Lattice gas on the strained kagome lattice, with V₁, V₂, V₃, V₄″, ε_A and ε_B

The infinite strained kagome lattice has sites (1,−1), (1,1) of type A and (2,0) of type B, repeated with periods (4,0) and (2,2), with metric R² = x² + 4y². Each site has an occupation n = 0 or 1, and H = Σ V nᵢnⱼ, counting each pair once, with couplings labelled by symmetry class. A particle also costs ε_A on type A and ε_B on type B.

class | R² | example | pairs per site
1 | 4 | (−1,1) to (1,1), A–A | 2/3
2 | 5 | (1,1) to (2,0), A–B | 4/3
3 | 13 | (1,1) to (−2,0), A–B | 4/3
4″ | 16 | (−2,0) to (2,0), B–B | 1/3

Bound the least energy per site E₀ at each density θ from 0 to 1, for (V₁, V₂, V₃, V₄″, ε_A, ε_B) = (6, 5, 2, 2, 0, 5), (4, −1, 2, 1, 0, 4) and (5, −1, 3, 5, 1, 0).

With spatial averages θ = ⟨n⟩ and P = ⟨nᵢnⱼ⟩, the energy per site is E = (2/3)V₁P₁ + (4/3)V₂P₂ + (4/3)V₃P₃ + (1/3)V₄″P₄″ + (2/3)ε_A θ_A + (1/3)ε_B θ_B. An inequality that holds in every state of a small cluster can be averaged over all the cluster's symmetry images. That makes it a linear constraint on these moments in any configuration, periodic or not. Below, a, b, c, … are the values on a cluster's sites, in order, and brackets give the classes of their pairs. Coexisting domains of two structures attain the chord between their points (θ, E). Kanamori's method proves a chord to be E₀ by writing E minus the chord as a sum of nonnegative terms. Overall θ = (2θ_A + θ_B)/3.

For (6, 5, 2, 2, 0, 5), E = (5/3)θ_B + 4P₁ + (20/3)P₂ + (8/3)P₃ + (2/3)P₄″. A search of periodic cells suggests these structures, with moments (θ_A, θ_B, P₁, P₂, P₃, P₄″):
I: the empty lattice; (0, 0, 0, 0, 0, 0); θ = 0, E = 0
II: particles only where x − y ≡ 0 mod 4 (3-site cell); (1/2, 0, 0, 0, 0, 0); θ = 1/3, E = 0
III: particles on type A and vacancies on type B; (1, 0, 1, 0, 0, 0); θ = 2/3, E = 4
IV: vacancies only at (2,0), with periods (2,2), (6,−2) (6-site cell); (1, 1/2, 1, 1/2, 1/2, 0); θ = 5/6, E = 19/2
V: the full lattice; (1, 1, 1, 1, 1, 1); θ = 1, E = 47/3

Chord I–II is exact, as E = (5/3)θ_B + 4P₁ + (20/3)P₂ + (8/3)P₃ + (2/3)P₄″ ≥ 0.
On the pair a (−1,1), b (1,1) [types AA; in class 1], L₁ = ⟨(1−a)(1−b)⟩ = 1 − 2θ_A + P₁ ≥ 0.
On the triangle a (2,0), b (−1,1), c (1,1) [types BAA; bc in class 1; ac in 2; ab in 3], the integer N = a+b+c has ⟨N⟩ = 2θ_A + θ_B and ⟨N²⟩ = 2θ_A + θ_B + 2P₁ + 2P₂ + 2P₃, so (N−1)(N−2) ≥ 0 gives L₂ = 1 − 2θ_A − θ_B + P₁ + P₂ + P₃ ≥ 0.
Chord II–III is exact, as E − (12θ − 4) = (5/3)L₁ + (7/3)L₂ + (13/3)P₂ + (1/3)P₃ + (2/3)P₄″ ≥ 0.
On (−2,0), (1,1) [types BA; in class 3], L₃ = ⟨(1−a)(1−b)⟩ = 1 − θ_A − θ_B + P₃ ≥ 0.
On (2,0), (1,1) [types BA; in class 2], L₄ = ⟨(1−a)(1−b)⟩ = 1 − θ_A − θ_B + P₂ ≥ 0.
Chord III–IV is exact, as E − (33θ − 18) = 4L₁ + (8/3)L₃ + (20/3)L₄ + (14/3)(1 − θ_A) + (2/3)P₄″ ≥ 0.
On (−2,0), (2,0) [types BB; in class 4″], L₅ = ⟨(1−a)(1−b)⟩ = 1 − 2θ_B + P₄″ ≥ 0.
Chord IV–V is exact, as E − (37θ − 64/3) = 4L₁ + (8/3)L₃ + (20/3)L₄ + (2/3)L₅ + (22/3)(1 − θ_A) ≥ 0.

So at chemical potential μ the ground state has θ = 1/3 for 0 < μ < 12, θ = 2/3 for 12 < μ < 33 and θ = 5/6 for 33 < μ < 37. A linear program at fixed θ also bounds E₀, starting from the range that the one-site moments leave each term alone (Fréchet's inequalities). At the θ of II, III and IV these already give E₀ ≥ 0, 4 and 19/2, which they attain. The L add nothing there.

For (4, −1, 2, 1, 0, 4), E = (4/3)θ_B + (8/3)P₁ − (4/3)P₂ + (8/3)P₃ + (1/3)P₄″. The candidates are:
I: θ = 0, E = 0
II: θ = 1/3, E = 0
VI: vacancies only where x ≡ 0, 1, 2 mod 6 (9-site cell); (2/3, 1/3, 1/3, 1/3, 0, 0); θ = 5/9, E = 8/9
VII: vacancies only where x − y ≡ 2 mod 8 (6-site cell); (3/4, 1/2, 1/2, 1/2, 1/4, 0); θ = 2/3, E = 2
V: θ = 1, E = 17/3

On the sites of L₄, L₆ = ⟨a(1−b)⟩ = θ_B − P₂ ≥ 0.
Chord I–II is exact, as E = (4/3)L₆ + (8/3)P₁ + (8/3)P₃ + (1/3)P₄″ ≥ 0.
On (−1,1), (1,1), (0,2) [types AAB; ab in 1; ac, bc in 2], (a+b−c)(a+b−c−1) ≥ 0 gives L₇ = θ_B + P₁ − 2P₂ ≥ 0.
Chord II–VI is exact, as E − (4θ − 4/3) = (4/3)L₂ + (4/3)L₇ + (4/3)P₃ + (1/3)P₄″ ≥ 0.
Chord VI–VII is exact, as E − (10θ − 14/3) = 2L₁ + (8/3)L₃ + (2/3)L₇ + (1/3)P₄″ ≥ 0.
Chord VII–V is exact, as E − (11θ − 16/3) = (7/3)L₁ + (8/3)L₃ + (1/3)L₅ + (2/3)L₆ + (1/3)L₇ ≥ 0.
So θ = 1/3 for 0 < μ < 4, θ = 5/9 for 4 < μ < 10 and θ = 2/3 for 10 < μ < 11. At θ = 5/9 the linear program's bound, with Fréchet's inequalities always kept, drops from 8/9 to 17/27 without L₇. No other single L matters there.

For (5, −1, 3, 5, 1, 0), E = (2/3)θ_A + (10/3)P₁ − (4/3)P₂ + 4P₃ + (5/3)P₄″. The candidates are:
I: θ = 0, E = 0
VIII: particles only where x − y ≡ 2 mod 8 (6-site cell); (1/4, 1/2, 0, 1/4, 0, 0); θ = 1/3, E = −1/6
IX: particles only where x ≡ 0, 1, 2 mod 6 (9-site cell); (1/3, 2/3, 0, 1/3, 0, 1/3); θ = 4/9, E = 1/3
VI: θ = 5/9, E = 10/9
VII: θ = 2/3, E = 5/2
IV: θ = 5/6, E = 16/3
V: θ = 1, E = 25/3

On the sites of L₄, L₈ = ⟨b(1−a)⟩ = θ_A − P₂ ≥ 0.
Chord I–VIII is exact, as E + (1/2)θ = (1/6)L₇ + L₈ + (19/6)P₁ + 4P₃ + (5/3)P₄″ ≥ 0.
On a (−2,0), b (2,0), c (−1,1), d (1,1) [types BBAA; cd in 1; ac, bd in 2; ad, bc in 3; ab in 4″], N = a+b+c+d has ⟨N⟩ = 2θ_A + 2θ_B and ⟨N²⟩ = 2θ_A + 2θ_B + 2P₁ + 4P₂ + 4P₃ + 2P₄″, so (N−1)(N−2) ≥ 0 gives L₉ = 1 − 2θ_A − 2θ_B + P₁ + 2P₂ + 2P₃ + P₄″ ≥ 0.
Chord VIII–IX is exact, as E − ((9/2)θ − 5/3) = (1/2)L₅ + (11/6)L₇ + (7/6)L₉ + (1/3)P₁ + (5/3)P₃ ≥ 0.
On (−2,0), (2,0), (1,1) [types BBA; bc in 2; ac in 3; ab in 4″], (a+b+c−1)(a+b+c−2) ≥ 0 gives L₁₀ = 1 − θ_A − 2θ_B + P₂ + P₃ + P₄″ ≥ 0.
Chord IX–VI is exact, as E − (7θ − 25/9) = (10/9)L₃ + (19/9)L₇ + (11/9)L₉ + (4/9)L₁₀ ≥ 0.
Chord VI–VII is exact, as E − ((25/2)θ − 35/6) = (11/6)L₁ + (7/3)L₃ + (3/2)L₇ + (5/3)L₁₀ ≥ 0.
Chord VII–IV is exact, as E − (17θ − 53/6) = (10/3)L₁ + 4L₃ + (3/2)L₅ + (4/3)L₆ + (1/6)P₄″ ≥ 0.
Chord IV–V is exact, as E − (18θ − 29/3) = (10/3)L₁ + 4L₃ + (5/3)L₅ + (4/3)L₆ + (2/3)(1 − θ_A) ≥ 0.
So θ = 1/3 for −1/2 < μ < 9/2, θ = 4/9 for 9/2 < μ < 7, θ = 5/9 for 7 < μ < 25/2, θ = 2/3 for 25/2 < μ < 17 and θ = 5/6 for 17 < μ < 18. At θ = 5/9 the linear program's bound drops from 10/9 to 11/18 without L₇ and 19/18 without L₁₀. No other single L matters there.

The searches whose results were kept took 0.3 s.